Quantum energy of a crystal with the face-centred cubic structure at T = 1/4

An infinite crystal has lattice vectors (0, 1, 1), (1, 0, 1) and (1, 1, 0), with A of mass 1 at (0, 0, 0). Each pair along a unit vector n has energy ½κ(n·(u − u′))² in its displacements, with κ = 1 at distance √2 and κ = 1 at distance 2. With ħ and Boltzmann's constant 1, bound W, the excess of the quantum over the classical mean energy per mode.

Bounds are rounded outwards (lower ones down, upper ones up), and the gaps between them come from the printed numbers.

W is the mean of g = T(y coth y − 1), y = 2√x, over the eigenvalues x = ω² of D, the matrix of force constants. As a sum of 2Tx/(x + ν²) over Matsubara frequencies ν, g(x) has derivatives of alternating sign. Since (a − b)² ≤ 2a² + 2b² for each spring, x is at most twice the highest ω² of one atom with the rest clamped, so x ≤ 12.

Each site has 18 springs of 1, so its own block of D has eigenvalues 6, 6, 6 and it adds to tr D² 3×6² + 18×1 = 126.

For k = 0, 1, …, the moments mₖ = ⟨xᵏ⟩ begin 1, 6, 42, 326, 2729, 24151, 222642, 8462737/4. The means of (12 − x)xᵏ begin 6, 30, 178, 1183, 8597, 67170.

A Gauss, Radau or Lobatto rule replaces the spectrum by a few weighted nodes with the same moments up to order K, fixing none, one or both ends of x's range as nodes. The others are the roots of a polynomial that is orthogonal under the weight which vanishes at those ends. The rule integrates a Hermite interpolant of g, whose remainder has one sign, so rules with a node at 0 give lower bounds and the others upper bounds.
K = 1: Lobatto gives (1/2) g(0) + (1/2) g(12), so W ≥ 0.741.
   Gauss gives g(6), so W ≤ 0.975.
K = 2: Radau gives (1/7) g(0) + (6/7) g(7), so W ≥ 0.919.
   Radau gives (6/7) g(5) + (1/7) g(12) ≈ 0.744279 + 0.211722, so W ≤ 0.957.
K = 3: Lobatto gives (7/89) g(0) + 0.8334 g(89/15) + (8/91) g(12) ≈ 0 + 0.807 + 0.130, so W ≥ 0.937.
   Gauss, from the roots of 3x² − 37x + 96, gives 0.533942 g((37 − √217)/6) + 0.46606 g((37 + √217)/6) ≈ 0.38131 + 0.56774, so W ≤ 0.950.
K = 4: Radau, from the roots of 96x² − 1341x + 4171, gives (157/4171) g(0) + 0.63738 g(4.6749) + 0.32498 g(9.2938) ≈ 0 + 0.52995 + 0.41412, so W ≥ 0.9440.
   Radau, from the roots of 84x² − 879x + 1903, gives 0.371402 g(3.05946) + 0.5831036 g(7.404827) + (157/3451) g(12) ≈ 0.232560 + 0.647619 + 0.067425, so W ≤ 0.9477.
K = 5: Lobatto, from the roots of 3806x² − 47336x + 130777, gives 0.02679 g(0) + 0.5242 g(4.142) + 0.420994 g(8.29472) + 0.028056 g(12) ≈ 0 + 0.40268 + 0.50101 + 0.04158, so W ≥ 0.9452.
   Gauss, from the roots of 314x³ − 5552x² + 28021x − 37306, gives 0.17775 g(2.1043) + 0.60093 g(5.7385) + 0.22132 g(9.8387) ≈ 0.0853 + 0.5696 + 0.2918, so W ≤ 0.9467.
K = 6: Radau, from the roots of 37306x³ − 739600x² + 4446266x − 7906941, gives 0.01654 g(0) + 0.308777 g(3.23543) + 0.50131 g(6.4792) + 0.173371 g(10.1106) ≈ 0 + 0.200926 + 0.512745 + 0.232294, so W ≥ 0.94596.
   Radau, from the roots of 42050x³ − 673532x² + 3020242x − 3410619, gives 0.12370 g(1.7148) + 0.57161 g(5.1911) + 0.289315 g(9.11148) + 0.015376 g(12) ≈ 0.05093 + 0.50842 + 0.36433 + 0.02279, so W ≤ 0.94647.

Gaps are relative to the last row's midpoint, W ≈ 0.946, and some odd K are skipped.
K | W ≥ | W ≤ | gap/W
6 | 0.94596 | 0.94647 | 0.054%
7 | 0.94615 | 0.94636 | 0.022%
8 | 0.946235 | 0.946316 | 0.0086%
10 | 0.946275 | 0.946289 | 0.0015%
12 | 0.9462819 | 0.9462841 | 0.00023%
These rules and 12 exact moments took 0.1 s. The Wigner–Kirkwood series begins 2 − 56/15 + 10432/945 − 174656/4725 ≈ −27.66, with growing terms. At K = 8, knowing only x ≤ 24 gives W ≤ 0.946339, and having no ceiling W ≤ 0.946357, which multiply the gap by 1.3 and 1.5.

The derivatives of √x alternate too, so the K = 12 rules put the zero-point energy per mode at 1.19446 ≤ ⟨ω⟩/2 ≤ 1.19492.